He⁺ in a spherical cavity with a screening cloud: hypervirial bounds

In atomic units, H = −½∇² − 2/r + 1.5 − 0.125r² acts in the 3D continuum region r < 2, with ψ = 0 at r = 2. The terms after the first two are the potential of a uniform cloud of charge −2 that fills the ball. Use moments of the density to locate E, the lowest level with ℓ = 2, and its force on the wall at r = R = 2, meaning −∂E/∂R at fixed potential. Levels are counted within that sector.

Bounds, including intermediate ones, are rounded outwards (lower ones down, upper ones up), and the e at which the search starts is rounded down. Gaps come from the printed numbers.

With r = 2x and e = 8E, u = r × (radial function) obeys −u″ + Qu = eu, where Q = 6/x² − 8/x + 12 − 4x². Let ∫u² dx = 1 and w = u′(1)². For g(0) = 0, the commutator with g∂ + ∂g gives ⟨Dg⟩ = g(1)w, where Dg = ½g‴ + 2(e − Q)g′ − Q′g. So
  g = x: w = 2e + 8⟨1/x⟩ − 24 + 16⟨x²⟩
  g = x²: w = 4e⟨x⟩ − 12⟨1/x⟩ + 24 − 48⟨x⟩ + 24⟨x³⟩
  g = x³: w = 6e⟨x²⟩ − 21 + 40⟨x⟩ − 72⟨x²⟩ + 32⟨x⁴⟩
  g = x⁴: w = 8e⟨x³⟩ − 24⟨x⟩ + 56⟨x²⟩ − 96⟨x³⟩ + 40⟨x⁵⟩
  g = x⁵: w = 10e⟨x⁴⟩ − 18⟨x²⟩ + 72⟨x³⟩ − 120⟨x⁴⟩ + 48⟨x⁶⟩
  g = x⁶: w = 12e⟨x⁵⟩ + 88⟨x⁴⟩ − 144⟨x⁵⟩ + 56⟨x⁷⟩
  g = x⁷: w = 14e⟨x⁶⟩ + 33⟨x⁴⟩ + 104⟨x⁵⟩ − 168⟨x⁶⟩ + 64⟨x⁸⟩
  g = x⁸: w = 16e⟨x⁷⟩ + 84⟨x⁵⟩ + 120⟨x⁶⟩ − 192⟨x⁷⟩ + 72⟨x⁹⟩
If Dg > 0 inside and g(1) ≤ 0, the two sides have opposite signs, so no level has that e. Dg is linear in e, so checking two energies excludes all between. The windows below are placed knowing the levels, from local-energy bounds.

The terms 1.5 − 0.125r² are at least 1. Removing the wall at r = 2 lowers every level, to the Coulomb level n = 2 + 1 = 3, so E ≥ −2²/(2·3²) + 1 ≥ 0.7777. The search therefore starts at e = 6.

g = x − 2x² + x³ has g(1) = 0 and
  x·Dg = e(2x − 8x² + 6x³) + 32 − 93x + 136x² − 56x³ − 48x⁴ + 32x⁵.
At e = 6 that is 32 − 81x + 88x² − 20x³ − 48x⁴ + 32x⁵, whose coefficients of x^j(1 − x)^(5 − j) are 32, 79, 84, 78, 12, 3.
At e = 13 that is 32 − 67x + 32x² + 22x³ − 48x⁴ + 32x⁵, which stays above 0.82 on 0 < x < 1, coming closest near x = 0.84.
This excludes 6 ≤ e ≤ 13.

g = x − 4x³ + 3x⁴ has g(1) = 0 and
  x·Dg = e(2x − 24x³ + 24x⁴) + 8 + 60x − 232x² + 472x³ − 288x⁴ − 128x⁵ + 120x⁶.
At e = 13 that is 8 + 86x − 232x² + 160x³ + 24x⁴ − 128x⁵ + 120x⁶, which stays above 7.7 on 0 < x < 1, coming closest near x = 0.71.
At e = 18 that is 8 + 96x − 232x² + 40x³ + 144x⁴ − 128x⁵ + 120x⁶, which stays above 2.3 on 0 < x < 1, coming closest near x = 0.71.
This excludes 13 ≤ e ≤ 18.

g = 2x − 15x² + 61x³ − 115x⁴ + 95x⁵ − 28x⁶ has g(1) = 0 and
  x·Dg = e(4x − 60x² + 366x³ − 920x⁴ + 950x⁵ − 336x⁶) + 196 − 1689x + 5920x² − 12510x³ + 17520x⁴ − 11912x⁵ − 568x⁶ + 4560x⁷ − 1568x⁸.
At e = 18 that is 196 − 1617x + 4840x² − 5922x³ + 960x⁴ + 5188x⁵ − 6616x⁶ + 4560x⁷ − 1568x⁸, which stays above 1 on 0 < x < 1, coming closest near x = 0.36.
At e = 25 that is 196 − 1589x + 4420x² − 3360x³ − 5480x⁴ + 11838x⁵ − 8968x⁶ + 4560x⁷ − 1568x⁸, which stays above 0.38 on 0 < x < 1, coming closest near x = 0.66.
This excludes 18 ≤ e ≤ 25.

g = 5x − 94x² + 762x³ − 3257x⁴ + 7328x⁵ − 8712x⁶ + 5188x⁷ − 1220x⁸ has g(1) = 0 and
  x·Dg = e(10x − 376x² + 4572x³ − 26056x⁴ + 73280x⁵ − 104544x⁶ + 72632x⁷ − 19520x⁸) + 1168 − 18378x + 113160x² − 369080x³ + 838032x⁴ − 1450428x⁵ + 1561320x⁶ − 666240x⁷ − 253632x⁸ + 332032x⁹ − 87840x¹⁰.
At e = 37 that is 1168 − 18008x + 99248x² − 199916x³ − 126040x⁴ + 1260932x⁵ − 2306808x⁶ + 2021144x⁷ − 975872x⁸ + 332032x⁹ − 87840x¹⁰, which stays above 1.6 on 0 < x < 1, coming closest near x = 0.68.
At e = 53 that is 1168 − 17848x + 93232x² − 126764x³ − 542936x⁴ + 2433412x⁵ − 3979512x⁶ + 3183256x⁷ − 1288192x⁸ + 332032x⁹ − 87840x¹⁰, which stays above 0.95 on 0 < x < 1, coming closest near x = 0.40.
This excludes 37 ≤ e ≤ 53.

Local-energy bounds show that the lowest level is the only one between e = 25 and 37, with the next Δ ≈ 46.5 higher. For each degree of g, linear programs extend chains of excluded windows inwards from those two values until the steps become small, each aimed part of the way to the known level and checked exactly. On what is left, any g with g(1) = 1 puts w between the extremes of Dg.
degree | new windows | e ≥ | e ≤ | gap/Δ | w ≥ | w ≤ | seconds
4 | 0 | 25 | 37 | 0.26 | 45 | 71 | 0.06
6 | 1 | 26 | 37 | 0.24 | 49 | 71 | 0.1
8 | 11 | 29.5 | 31.0 | 0.032 | 55.2 | 58.1 | 0.3
10 | 11 | 30.182 | 30.269 | 0.0019 | 56.58 | 56.76 | 0.4
12 | 13 | 30.2171 | 30.2201 | 6.5e-5 | 56.6525 | 56.6585 | 0.6
The best of these give 3.77713 ≤ E ≤ 3.77752, and the force w/(2R³) = w/16 lies between 3.54078 and 3.54116.

The eigenfunction has e ≈ 30.22, ⟨1/x⟩ ≈ 1.690, ⟨x⟩ ≈ 0.6309 and ⟨x²⟩ ≈ 0.4188 (uncertified), so the first relation reads w ≈ 60.44 + 13.52 − 24.00 + 6.70 ≈ 56.7.